A one-particle bond with moving nuclei: masses 200, 100 and 1 and charges 0.8, 0.8 and −1

In the 3D continuum (ħ = 1), three particles with masses 200, 100 and 1 and charges 0.8, 0.8 and −1 have
H = p₁²/400 + p₂²/200 + p₃²/2 + 0.64/r₁₂ − 0.8/r₁₃ − 0.8/r₂₃.
E is the bottom of the spectrum at zero total momentum.

Final and intermediate bounds are rounded outwards (lower ones down, upper ones up) unless uncertified, with their coefficients and those of P rounded in the safe direction. Gaps come from the printed bounds.

1. Trial states. Any state's mean energy bounds E from above. With R = r₁₂, take ψ² = Rⁿ exp(−r₁₃ − r₂₃ − (b − 1)R). Integrating out particle 3 leaves R the weight (3 + 3R + R²)Rⁿ⁺²e^(−bR), and a factor 1/r₁₃ replaces the bracket by 3 + 3R. Below, the integrals are in units of n!/bⁿ⁺¹. By parts, ψ = e^(−F) has ⟨pᵢ²⟩ = ⟨∇ᵢ²F⟩/2. With ⟨1/r₂₃⟩ = ⟨1/r₁₃⟩, that gives ⟨p₃²⟩ = ⟨1/r₁₃⟩ and ⟨p₁²⟩ = ⟨p₂²⟩ = ⟨2/r₁₃ + 2(b − 1)/R − n/R²⟩/4. The kinetic energy is T = 0.50375⟨1/r₁₃⟩ + (2(b − 1)⟨1/R⟩ − n⟨1/R²⟩)/(1600/3), and the net attraction is V = 1.6⟨1/r₁₃⟩ − 0.64⟨1/R⟩. The best dilation gives −V²/(4T). A scan up to n = 24 suggests the last of these:
n = 0, b = 1.3: the norm is 6/1.3² + 18/1.3³ + 24/1.3⁴ ≈ 20.1464, and ⟨1/r₁₃⟩ ≈ (6/1.3² + 18/1.3³)/20.1464 ≈ 0.58290 and ⟨1/R⟩ ≈ (3/1.3 + 6/1.3² + 6/1.3³)/20.1464 ≈ 0.42633.
So T ≤ 0.29412, V ≥ 0.65978 and E ≤ −0.65978²/(4·0.29412) ≤ −0.3700.
n = 6, b = 4: the norm is 168/4² + 1512/4³ + 5040/4⁴ = 53.8125, and ⟨1/r₁₃⟩ ≈ (168/4² + 1512/4³)/53.8125 ≈ 0.634146, ⟨1/R⟩ ≈ (21/4 + 168/4² + 504/4³)/53.8125 ≈ 0.439024 and ⟨1/R²⟩ ≈ (3 + 21/4 + 56/4²)/53.8125 ≈ 0.218351.
So T ≤ 0.32194, V ≥ 0.73365 and E ≤ −0.73365²/(4·0.32194) ≤ −0.4179.
n = 18, b = 9.3: the norm is 1140/9.3² + 23940/9.3³ + 175560/9.3⁴ ≈ 66.4126, and ⟨1/r₁₃⟩ ≈ (1140/9.3² + 23940/9.3³)/66.4126 ≈ 0.64662, ⟨1/R⟩ ≈ (57/9.3 + 1140/9.3² + 7980/9.3³)/66.4126 ≈ 0.44014 and ⟨1/R²⟩ ≈ (3 + 57/9.3 + 380/9.3²)/66.4126 ≈ 0.20362.
So T ≤ 0.33257, V ≥ 0.75290 and E ≤ −0.75290²/(4·0.33257) ≤ −0.4261.

2. Fixed nuclei, from below. Dropping p₁² and p₂² can only lower E (Brattsev and Epstein). With r₁ and r₂ for r₁₃ and r₂₃, in units of length 5/4, E is at least 0.64 times the least value of ε + 0.8/R, where ε is the lowest level of h = −∇²/2 − 1/r₁ − 1/r₂ with centres R apart. Put ξ = (r₁ + r₂)/R, η = (r₂ − r₁)/R, x = η² and ψ = (ξ + c)^σ·e^(−pξ)P(x), with σ = 2R/(2p) − 1. Then hψ/ψ + 2p²/R² = (GP/P − f)/(2r₁r₂), where y = 1/(ξ + c),
f = σ[2pc + σ + 1 − 2(p(c² − 1) + cσ)y + (σ − 1)(c² − 1)y²] and GP = (1 − x)(p²P − 2P′ − 4xP″) + 4xP′.
By Barta's inequality, P > 0 and GP ≥ P·max f prove that h is at least −2p²/R². P comes from the power series, and a polynomial is nonnegative on [0, 1] if its coefficients' running sums are.
R = 1, p = 0.856: σ = 2/1.712 − 1 ≈ 0.16822, and c = 0.92 gives f ≤ 0.4615 − 0.0078y + 0.0215y² ≤ 0.4633 for 0 < y ≤ 1/1.92. P = 1 + 0.134x has GP − 0.4633P = 0.001436 + 0.107368424x − 0.098186624x² ≥ 0. So R²ε ≥ −1.465472.
R = 2.3, p = 1.66: σ = 4.6/3.32 − 1 ≈ 0.38554, and c = 0.9 gives f ≤ 1.687 − 0.024y + 0.046y² ≤ 1.688 for 0 < y ≤ 1/1.9. P = 1 + 0.53x + 0.08x² has GP − 1.688P = 0.0076 + 0.030228x + 0.22494x² − 0.220448x³ ≥ 0. So R²ε ≥ −5.5112.
R = 5, p = 3.03: σ = 10/6.06 − 1 ≈ 0.65017, and c = 0.9 gives f ≤ 4.619 − 0.012y + 0.044y² ≤ 4.625 for 0 < y ≤ 1/1.9. P = 1 + 2.27x + 1.23x² + 0.31x³ has GP − 4.625P = 0.0159 + 0.020993x + 0.063114x² + 3.139822x³ − 2.846079x⁴ ≥ 0. So R²ε ≥ −18.3618.

3. Between those distances. R²ε is concave, since in units of R the operator R²h is linear in R. So it lies above its chords, and for U = ε + 0.8/R:
R ≤ 0.64: the united atom gives R²ε ≥ −2R², and U ≥ −0.75.
0.64 to 1: R²ε ≥ 0.330 − 1.796R, so U ≥ 0.330/R² − 0.996/R ≥ −0.752, with the minimum at R ≈ 0.663.
1 to 2.3: R²ε ≥ 1.647 − 3.113R, so U ≥ 1.647/R² − 2.313/R ≥ −0.813, with the minimum at R ≈ 1.42.
2.3 to 5: R²ε ≥ 5.436 − 4.760R, so U ≥ 5.436/R² − 3.96/R ≥ −0.722, with the minimum at R ≈ 2.75.
R ≥ 5: ε rises with R (Lieb and Simon), so U ≥ −18.3618/5² ≥ −0.735.
So E ≥ −0.64·0.813 ≥ −0.5204.

Result: −0.5204 ≤ E ≤ −0.4261. The gap is 22.1% of the trial state's total binding, 0.4261. The continuum starts with the atom of particles 1 and 3, at −(200/201)·0.8²/2 = −64/201. So the system is bound by at least 0.1076, against 0.0515 from n = 0. The exact fixed-nucleus curve, which guided each R and p, would give −0.458 as the lower bound (uncertified).

Second case. Three particles with masses 200, 100 and 1 and charges 0.9, 0.9 and −1 have
H = p₁²/400 + p₂²/200 + p₃²/2 + 0.81/r₁₂ − 0.9/r₁₃ − 0.9/r₂₃.

1. Trial states. The kinetic energy is T = 0.50375⟨1/r₁₃⟩ + (2(b − 1)⟨1/R⟩ − n⟨1/R²⟩)/(1600/3), and the net attraction is V = 1.8⟨1/r₁₃⟩ − 0.81⟨1/R⟩. The best dilation gives −V²/(4T). A scan up to n = 24 suggests the last of these:
n = 0, b = 1.2: the norm is 6/1.2² + 18/1.2³ + 24/1.2⁴ ≈ 26.1574, and ⟨1/r₁₃⟩ ≈ (6/1.2² + 18/1.2³)/26.1574 ≈ 0.55752 and ⟨1/R⟩ ≈ (3/1.2 + 6/1.2² + 6/1.2³)/26.1574 ≈ 0.38761.
So T ≤ 0.28115, V ≥ 0.68957 and E ≤ −0.68957²/(4·0.28115) ≤ −0.4228.
n = 6, b = 3.8: the norm is 168/3.8² + 1512/3.8³ + 5040/3.8⁴ ≈ 63.36047, and ⟨1/r₁₃⟩ ≈ (168/3.8² + 1512/3.8³)/63.36047 ≈ 0.618515, ⟨1/R⟩ ≈ (21/3.8 + 168/3.8² + 504/3.8³)/63.36047 ≈ 0.415806 and ⟨1/R²⟩ ≈ (3 + 21/3.8 + 56/3.8²)/63.36047 ≈ 0.195776.
So T ≤ 0.31375, V ≥ 0.77652 and E ≤ −0.77652²/(4·0.31375) ≤ −0.4804.
n = 20, b = 9.5: the norm is 1386/9.5² + 31878/9.5³ + 255024/9.5⁴ ≈ 83.84853, and ⟨1/r₁₃⟩ ≈ (1386/9.5² + 31878/9.5³)/83.84853 ≈ 0.626585, ⟨1/R⟩ ≈ (63/9.5 + 1386/9.5² + 10626/9.5³)/83.84853 ≈ 0.410056 and ⟨1/R²⟩ ≈ (3 + 63/9.5 + 462/9.5²)/83.84853 ≈ 0.175921.
So T ≤ 0.32212, V ≥ 0.79570 and E ≤ −0.79570²/(4·0.32212) ≤ −0.4913.

2. Fixed nuclei, from below. With r₁ and r₂ for r₁₃ and r₂₃, in units of length 10/9, E is at least 0.81 times the least value of ε + 0.9/R, where ε is the lowest level of h = −∇²/2 − 1/r₁ − 1/r₂ with centres R apart.
R = 1.1, p = 0.928: σ = 2.2/1.856 − 1 ≈ 0.18534, and c = 0.92 gives f ≤ 0.5362 − 0.0103y + 0.0232y² ≤ 0.5372 for 0 < y ≤ 1/1.92. P = 1 + 0.16x has GP − 0.5372P = 0.003984 + 0.15065344x − 0.13778944x² ≥ 0. So R²ε ≥ −1.722368.
R = 2.9, p = 1.99: σ = 5.8/3.98 − 1 ≈ 0.45729, and c = 0.9 gives f ≤ 2.305 − 0.030y + 0.048y² ≤ 2.305 for 0 < y ≤ 1/1.9. P = 1 + 0.82x + 0.19x² has GP − 2.305P = 0.0151 + 0.037082x + 0.867187x² − 0.752419x³ ≥ 0. So R²ε ≥ −7.9202.
R = 6.5, p = 3.75: σ = 13/7.5 − 1 ≈ 0.73333, and c = 0.9 gives f ≤ 6.222 + 0.077y + 0.038y² ≤ 6.274 for 0 < y ≤ 1/1.9. P = 1 + 3.89x + 3.29x² + 1.22x³ + 0.26x⁴ has GP − 6.274P = 0.0085 + 0.094765x + 0.12104x² − 0.083655x³ + 3.58876x⁴ − 3.65625x⁵ ≥ 0. So R²ε ≥ −28.125.

3. Between those distances. R²ε is concave, since in units of R the operator R²h is linear in R. So it lies above its chords, and for U = ε + 0.9/R:
R ≤ 0.68: the united atom gives R²ε ≥ −2R², and U ≥ −0.677.
0.68 to 1.1: R²ε ≥ 0.366 − 1.899R, so U ≥ 0.366/R² − 0.999/R ≥ −0.682, with the minimum at R ≈ 0.733.
1.1 to 2.9: R²ε ≥ 2.066 − 3.444R, so U ≥ 2.066/R² − 2.544/R ≥ −0.784, with the minimum at R ≈ 1.62.
2.9 to 6.5: R²ε ≥ 8.357 − 5.613R, so U ≥ 8.357/R² − 4.713/R ≥ −0.665, with the minimum at R ≈ 3.55.
R ≥ 6.5: ε rises with R (Lieb and Simon), so U ≥ −28.125/6.5² ≥ −0.666.
So E ≥ −0.81·0.784 ≥ −0.6351.

Result: −0.6351 ≤ E ≤ −0.4913. The gap is 29.3% of the trial state's total binding, 0.4913. The continuum starts with the atom of particles 1 and 3, at −(200/201)·0.9²/2 = −27/67. So the system is bound by at least 0.0883, against 0.0198 from n = 0. The exact fixed-nucleus curve would give −0.531 as the lower bound (uncertified).